Gap of a frustration-free condensate with 3 modes

N bosons with annihilators a, b, c have the Hamiltonian H/N, where H = 2B₁†B₁ + 2B₂†B₂ + 2B₃†B₃ + B₄†B₄ and
B₁ = a² − 4c²
B₂ = ab − 2bc
B₃ = ab − 2c²
B₄ = b² − c²
Bound the least nonzero level Δ as N → ∞.

All bounds are rounded outwards (lower ones down, upper ones up). The percentage width comes from the printed bounds.

H is a sum of positive terms hᵢⱼ, one for each pair of particles. On monomials in the creation operators it acts by differentiation, and is an integer matrix. Two particles: H = [[4,0,0,0,−16], [0,4,0,−4,−8], [0,0,2,0,−2], [0,−4,0,8,0], [−16,−4,−2,0,82]] on a²,ab,b²,bc,c²; and H = 0 on any other pair. So a pair term has norm at most 85.58.

Upper bounds. A condensate φ on which every B vanishes has zero energy. Move one boson to an eigenvector of the weighted sum of ∇B∇Bᵀ/|φ|². That state is an eigenstate of H/N up to an error of order 1/√N, so each nonzero eigenvalue x is at least Δ. For example, by amplitudes a:b:c,
2:1:1 has [[18,2,−38], [2,6,−10], [−38,−10,86]]/3, x(x − 2)(3x − 104) = 0, so Δ ≤ 2.

Lower bounds. H² sums products of pair terms that coincide (≥ 0), share one particle (T) or are disjoint (R ≥ 0). If T + tR ≥ κH for n particles and some fixed t, averaging over the n-subsets of N particles gives T + tR(n − 3)/(N − 3) ≥ κH(N − 2)/(n − 2). For large N the left side is at most H², so Δ ≥ κ/(n − 2). For n = 3, κ is the least generalized eigenvalue away from the zero mode. On the class of connected states on which H acts:
a³,a²b,a²c,ab²,abc,ac²,b³,b²c,bc²,c³: H = [[12,0,0,0,0,−16,0,0,0,0], [0,12,0,0,−4,−8,0,0,−16,0], [0,0,4,0,0,0,0,0,0,−48], [0,0,0,10,0,−2,0,−8,−8,0], [0,−8,0,0,12,0,0,0,−8,−24], [−48,−8,0,−2,0,82,0,0,0,0], [0,0,0,0,0,0,6,0,−2,0], [0,0,0,−8,0,0,0,18,0,−6], [0,−16,0,−8,−4,0,−6,0,98,0], [0,0,−16,0,−4,0,0,−2,0,246]], T = [[96,0,0,0,0,−128,0,0,0,0], [0,96,0,0,16,−64,0,0,−352,96], [0,0,512,0,128,0,0,64,0,−7872], [0,0,0,96,32,−16,0,−128,−176,48], [0,32,256,64,160,32,48,32,−656,−4128], [−384,−64,0,−16,16,544,0,16,144,0], [0,0,0,0,8,0,24,0,−40,0], [0,0,64,−128,16,16,0,232,32,−1080], [0,−352,0,−176,−328,144,−120,32,2792,0], [0,32,−2624,16,−688,0,0,−360,0,40344]], κ = −4.925
That proves nothing.

Lower bounds on Δ as n grows. Knabe's version uses only the n-particle gap ε and the pair term's norm, and the other columns are κ/(n − 2):
n | largest matrix | gap ε of H ≥ | Knabe (ε − 85.58)/(n − 2) | t = 0 | t = 1 | t = 100 | seconds
3 | 10 | 0.9411 | none | fails (≈ −4.9) | fails (≈ −4.9) | fails (≈ −4.9) | 0.01
4 | 15 | 2.493 | none | fails (≈ −2.8) | fails (≈ −1.8) | 1.32 | 0.02
5 | 21 | 4.559 | none | fails (≈ −1.7) | fails (≈ −0.29) | 1.985 | 0.02
7 | 36 | 10.11 | none | fails (≈ −0.51) | 1.15 | 1.9963 | 0.02
10 | 66 | 17.97 | none | 0.216 | 1.940 | 1.9982 | 0.04
15 | 136 | 27.98 | none | 0.610 | 1.971 | 1.99900 | 0.09
25 | 351 | 47.98 | none | 0.812 | 1.985 | 1.99944 | 0.7

So 1.99944 ≤ Δ ≤ 2, a width of 0.028% of the upper bound. A worst state (uncertified) at n = 25, t = 100 has mean composition 65:19:16%, against 67:17:17% (100% in all before rounding) for the best condensate above.